The best shape of cluster for the pair-hopping model on the square lattice of plaquettes at n = 1

Spin-½ electrons move on an infinite two-dimensional lattice with sites A, B, C and D in each cell. Each cell's bonds, with the far end's cell offset in brackets, are of two types:
  α (in plaquettes): A–B, A–C, B–D, C–D, with t = 1, W = −2
  β (between plaquettes): B–A(1,0), D–C(1,0), C–A(0,1), D–B(0,1), with t = 0.7, W = −0.98
Each site has four bonds.

  H = Σ_bonds [−t T_ij − W P_ij] + Σ_sites (U/2) q_i²,

with T_ij = Σ_σ (c†_iσ c_jσ + h.c.), q_i = n_i − 1 and P_ij = c†_i↑ c†_i↓ c_j↓ c_j↑ + h.c. Here U = 4. There is n = 1 electron per site, and e is the ground-state energy per site.

Which of these clusters of five sites gives the highest lower bound on e? Sites are named by position, so B10 is site B of cell (1,0).
  (a) B01 C10 A11 B11 A21
  (b) B00 D00 A01 B01 A10
  (c) B00 D00 A01 B01 C10
  (d) B00 C00 D00 B01 C10
  (e) A00 B00 D00 A10 B10
  (f) B00 D00 B01 C10 A11
  (g) B00 D00 B01 A10 C10
  (h) A00 B00 D00 A10 C10
  (i) A00 B00 C00 D00 A01

Bounds are rounded outwards (lower ones down, upper ones up), and a tiny safety margin can shift even round values. Gaps come from the printed numbers.

Averaging a ground state over the lattice's symmetries keeps its energy and gives equivalent terms equal means. All sites are equivalent. So if a cluster operator h has the same total coefficient, for each type of term, as one cell of H, then 4e = ⟨h⟩, which is at least the lowest level λ of h over all sectors of particle number and Sᶻ. Particle–hole symmetry makes a chemical potential unnecessary. A cluster's means refer to the lowest state of h, or to a mixture if there are several. A cell has four α bonds and four β bonds, so with the sites numbered as listed, equal weights are:
cluster | bonds | shape | weight of a bond (α, β) | of a site
(a) | α 34, β 13 23 45 | tree | 4, 4/3 | 4/5
(b) | α 12 34, β 15 24 | path | 2, 2 | 4/5
(c) | α 12 34, β 24 25 | tree | 2, 2 | 4/5
(d) | α 13 23, β 34 35 | star | 2, 2 | 4/5
(e) | α 12 23 45, β 24 | tree | 4/3, 4 | 4/5
(f) | α 12, β 23 24 35 45 | 4-ring, one dangling site | 4, 1 | 4/5
(g) | α 12 45, β 14 23 25 | 4-ring, one dangling site | 2, 4/3 | 4/5
(h) | α 12 23 45, β 24 35 | 4-ring, one dangling site | 4/3, 2 | 4/5
(i) | α 12 13 24 34, β 35 | 4-ring, one dangling site | 1, 4 | 4/5

Upper bounds come from trial states. Uncorrelated sites, filled at random so as to minimize just the on-site terms, have energy 0. A Hartree–Fock state (local spins up to 0.42, hardly any net spin) gives e ≤ −0.4892. Separate strips holding 7/8 of the bonds, in matrix-product states of bond dimension 120, give e ≤ −0.5168. A gap is the distance from a lower bound to −0.5168, relative to the energy 0.5168 gained over the uncorrelated sites.

N lists the particle numbers in one optimal mixture, with uncertified probabilities.
cluster | equal weights | optimized weights | gap | N | seconds
(a) | −1.3226 | −1.0562 | 104% | 4 (0.024), 5 (0.952), 6 (0.024) | 0.2
(b) | −1.1768 | −1.1234 | 117% | 4 (0.02), 5 (0.96), 6 (0.02) | 0.2
(c) | −1.1533 | −1.0506 | 103% | 4 (0.10), 5 (0.80), 6 (0.10) | 0.2
(d) | −0.9664 | −0.8229 | 59% | 4 (0.06), 5 (0.88), 6 (0.06) | 0.1
(e) | −1.1296 | −0.9812 | 90% | 4 (0.07), 5 (0.86), 6 (0.07) | 0.2
(f) | −1.4017 | −1.0579 | 105% | 4 (0.06), 5 (0.88), 6 (0.06) | 0.2
(g) | −1.0255 | −0.9205 | 78% | 4 (0.083), 5 (0.834), 6 (0.083) | 0.2
(h) | −0.9252 | −0.8531 | 65% | 4 (0.04), 5 (0.92), 6 (0.04) | 0.2
(i) | −1.1383 | −0.9755 | 89% | 4 (0.006), 5 (0.987), 6 (0.007) | 0.1

Cluster (d) is best after optimization, while with equal weights (h) is best. More bonds do not settle it: (f) has 5, against 4 in (d). Reweighting helps (f) most, by 0.3438.

The weights of (b) round to
  h = −2.72 T_12 − 1.28 T_34 − 1.04 T_15 − 1.76 T_24 + 5.28 P_12 + 2.72 P_34 + 1.77 P_15 + 2.15 P_24 + 2.36 q_1² + 3.02 q_2² + 0.5 q_3² + 1.96 q_4² + 0.16 q_5².
With 0, 1, 2, … electrons the lowest levels are about 8.00, 2.01, −1.81, −3.58, −4.494, −4.493, −4.494, −3.58, −1.81, 2.01, 8.00. The proved minimum gives e ≥ −4.4940/4 = −1.1235. A separate certificate, not shown, has less rounded coefficients, and its own minimum over all particle numbers gives −1.1234.

The weights of (h) round to
  h = −0.77 T_12 − 1.93 T_23 − 1.3 T_45 − 1.61 T_24 − 1.19 T_35 + 1.75 P_12 + 3.89 P_23 + 2.36 P_45 + 2.38 P_24 + 1.54 P_35 − 0.03 q_1² + 3.59 q_2² + 1.52 q_3² + 1.2 q_4² + 1.72 q_5².
The levels are about 8.00, 2.44, −1.38, −2.68, −3.409, −3.412, −3.409, −2.68, −1.38, 2.44, 8.00. The proved minimum gives e ≥ −3.4124/4 = −0.8531.

For (d), h is the sum over rows of the coefficient times the average of the operators.
operators | equal share | mean at equal shares (uncertified) | optimized coefficient, rounded
q_i², total 8:
  q_1², q_2² | 2/5 | 0.15 | 1.3
  q_3² | 1/5 | 0.30 | 6.49
  q_4², q_5² | 2/5 | 0.11 | 0.21
The terms that leave no choice add −4(T_13 + T_23)/2 − 2.8(T_34 + T_35)/2 + 8(P_13 + P_23)/2 + 3.92(P_34 + P_35)/2.
The levels are about 8.00, −0.06, −2.88, −3.13, −3.292, −3.291, −3.292, −3.13, −2.88, −0.06, 8.00. The proved minimum gives e ≥ −3.2920/4 = −0.8230. A separate certificate with less rounded coefficients gives −0.8229. Equal weights let ⟨q_3²⟩ exceed ⟨q_4²⟩ by 0.19, and the optimum brings both to about 0.23.

The gap 0.3061 of (d) splits among the terms of H by the difference of their uncertified means:
term | coefficient per site | mean in the bound | in the best trial state | part of the gap
T_ij on α bonds | −1 | 0.862 | 0.665 | 0.197
T_ij on β bonds | −0.7 | 0.756 | 0.358 | 0.279
q_i² | 2 | 0.225 | 0.153 | −0.144
P_ij on α bonds | 2 | 0.043 | 0.038 | −0.010
P_ij on β bonds | 0.98 | 0.033 | 0.017 | −0.016

Two shapes can share H, each adding its own λ. Pairing (d) with (i) gives −0.8220, and pairing it with (a), (b), (c), (e), (f), (g) or (h) gains nothing at this precision.

Result: −0.8220 ≤ e ≤ −0.5168, a gap of 59%. The lower bound comes from pairing (d) with (i), by a separate certificate that is not shown. The best mean-field energy found, −0.4892, is too high by 0.0276 to 0.3328.

With U and W set to zero, the optimized bounds become (a) −2.2316, (b) −2.3185, (c) −2.2316, (d) −1.7263, (e) −1.9900, (f) −2.2316, (g) −2.0001, (h) −1.8001 and (i) −1.9900, so the lead is unchanged.